Quantum free energy of scalar vibrations on the sodalite net with two types of bond at T = 1/8

The infinite sodalite net has sites A to F in each cell (r₁,r₂,r₃). With a bare letter meaning cell 0, the bonds of type 1 are the translates of A–C, A–D(1,0,0), B–C(0,1,0), B–D, C–E, C–F(1,0,0), D–E(0,1,0) and D–F; those of type 2 are the translates of A–B, A–E(0,0,−1), B–F(0,0,−1) and E–F. Each site has one displacement u, with mass 1 and a pinning energy (1/2)u². Bonds have energy ½κ(u − u′)², with κ = 2 on type 1 and 1 on type 2. With ħ and Boltzmann's constant 1, bound W, the excess of the quantum over the classical free energy per mode.

Bounds are rounded outwards (lower ones down, upper ones up), and the gaps between them come from the printed numbers.

W is the mean of g = T ln(sinh y/y), y = 4√x, over the eigenvalues x = ω² of D, the matrix of force constants. As a sum of T ln(1 + x/ν²) over Matsubara frequencies ν, g(x) has derivatives of alternating sign. The absolute entries of D map the site weights (2, 2, 3, 3, 2, 2) to (30, 30, 43, 43, 30, 30), at most 15 times as much, so x ≤ 15, and pinning gives x ≥ 1.

Summing the squares in a row of Dᵏ gives the diagonal of D²ᵏ.
At A, B, E and F, D²: 7² + 2×2² + 2×1² = 59; D⁴: 59² + 2×32² + 2×14² + 8² + 4×4² + 5×2² = 6069.
At C and D, D²: 9² + 4×2² = 97; D⁴: 97² + 4×32² + 2×8² + 8×2² = 13665; D⁶: 1129² + 4×438² + 2×200² + 8×46² + 4×16² + 4×8² + 12×4² = 2140417.

For k = 0, 1, …, the moments mₖ = ⟨xᵏ⟩ begin 1, 23/3, 215/3, 2267/3, 8601, 308863/3, 3825119/3, 48501763/3. The means of (15 − x)xᵏ begin 22/3, 130/3, 958/3, 2734, 78182/3, 807826/3. Those of (x − 1)xᵏ begin 20/3, 64, 684, 23536/3, 283060/3, 3516256/3, and with both factors 36, 276, 7244/3, 69980/3.

A Gauss, Radau or Lobatto rule replaces the spectrum by a few weighted nodes with the same moments up to order K, fixing none, one or both ends of x's range as nodes. The others are the roots of a polynomial that is orthogonal under the weight which vanishes at those ends. The rule integrates a Hermite interpolant of g, whose remainder has one sign, so rules with a node at 1 give lower bounds and the others upper bounds.
K = 1: Lobatto gives (11/21) g(1) + (10/21) g(15) ≈ 0.1257 + 0.7178, so W ≥ 0.843.
   Gauss gives g(23/3), so W ≤ 0.998.
K = 2: Radau gives (29/129) g(1) + (100/129) g(48/5) ≈ 0.0540 + 0.8898, so W ≥ 0.943.
   Radau gives (121/150) g(65/11) + (29/150) g(15) ≈ 0.6812 + 0.2914, so W ≤ 0.973.
K = 3: Lobatto gives (29/210) g(1) + (81/110) g(23/3) + (29/231) g(15) ≈ 0.0331 + 0.7343 + 0.1892, so W ≥ 0.9566.
   Gauss, from the roots of x² − 16x + 51, gives 0.5462 g(8 − √13) + 0.4538 g(8 + √13) ≈ 0.3800 + 0.5855, so W ≤ 0.9655.
K = 4: Radau, from the roots of 261x² − 4796x + 19263, gives 0.08139 g(1) + 0.5905 g(5.930) + 0.3281 g(12.45) ≈ 0.0195 + 0.4998 + 0.4418, so W ≥ 0.9611.
   Radau, from the roots of 261x² − 3494x + 9281, gives 0.406517 g(3.6532) + 0.516626 g(9.7338) + 0.0768573 g(15) ≈ 0.24991 + 0.59815 + 0.11585, so W ≤ 0.9640.
K = 5: Lobatto, from the roots of 378x² − 6093x + 21359, gives 0.060775 g(1) + 0.49967 g(5.153) + 0.38725 g(10.967) + 0.052300 g(15) ≈ 0.0146 + 0.3860 + 0.4826 + 0.0788, so W ≥ 0.9620.
   Gauss, from the roots of 899x³ − 21083x² + 141501x − 253237, gives 0.2575 g(2.859) + 0.50182 g(7.5592) + 0.24070 g(13.033) ≈ 0.1339 + 0.4960 + 0.3333, so W ≤ 0.9632.
K = 6: Radau, from the roots of 8245x³ − 211891x² + 1638291x − 3690293, gives 0.037733 g(1) + 0.33493 g(3.9991) + 0.420992 g(8.44064) + 0.2063468 g(13.25956) ≈ 0.009057 + 0.218819 + 0.445996 + 0.288722, so W ≥ 0.96259.
   Radau, from the roots of 9983x³ − 215585x² + 1323213x − 2153083, gives 0.210886 g(2.58677) + 0.4823845 g(6.867167) + 0.2771881 g(12.14127) + 0.0295414 g(15) ≈ 0.102246 + 0.448575 + 0.367620 + 0.044528, so W ≤ 0.96297.

Gaps are relative to the last row's midpoint, W ≈ 0.963, and some odd K are skipped.
K | W ≥ | W ≤ | gap/W
6 | 0.96259 | 0.96297 | 0.039%
7 | 0.96272 | 0.96289 | 0.018%
8 | 0.962795 | 0.962858 | 0.0065%
10 | 0.962825 | 0.962838 | 0.0013%
12 | 0.9628308 | 0.9628334 | 0.00027%
14 | 0.96283192 | 0.96283246 | 5.6×10⁻⁵%
These rules and 16 exact moments took 0.2 s. The Wigner–Kirkwood series begins 23/9 − 344/27 + 1160704/8505 − 2935808/1575 ≈ −1738, with growing terms. At K = 8, knowing only x ≤ 30 gives W ≤ 0.962872, and having no ceiling W ≤ 0.962883, which multiply the gap by 1.2 and 1.4. A floor of 0 in place of 1 gives W ≥ 0.962702, which multiplies it by 2.5.

Doubling the mass of every F changes the moments to 1, 85/12, 511/8, 31579/48, 702337/96, …, and K = 14 then gives 0.9075518 ≤ W′ ≤ 0.9075532. The reduced isotopic partition-function ratio r per F has ln r = 6(W − W′)/T, so 2.653378 ≤ ln r ≤ 2.653472, where Bigeleisen and Mayer's first-order formula gives 9.33.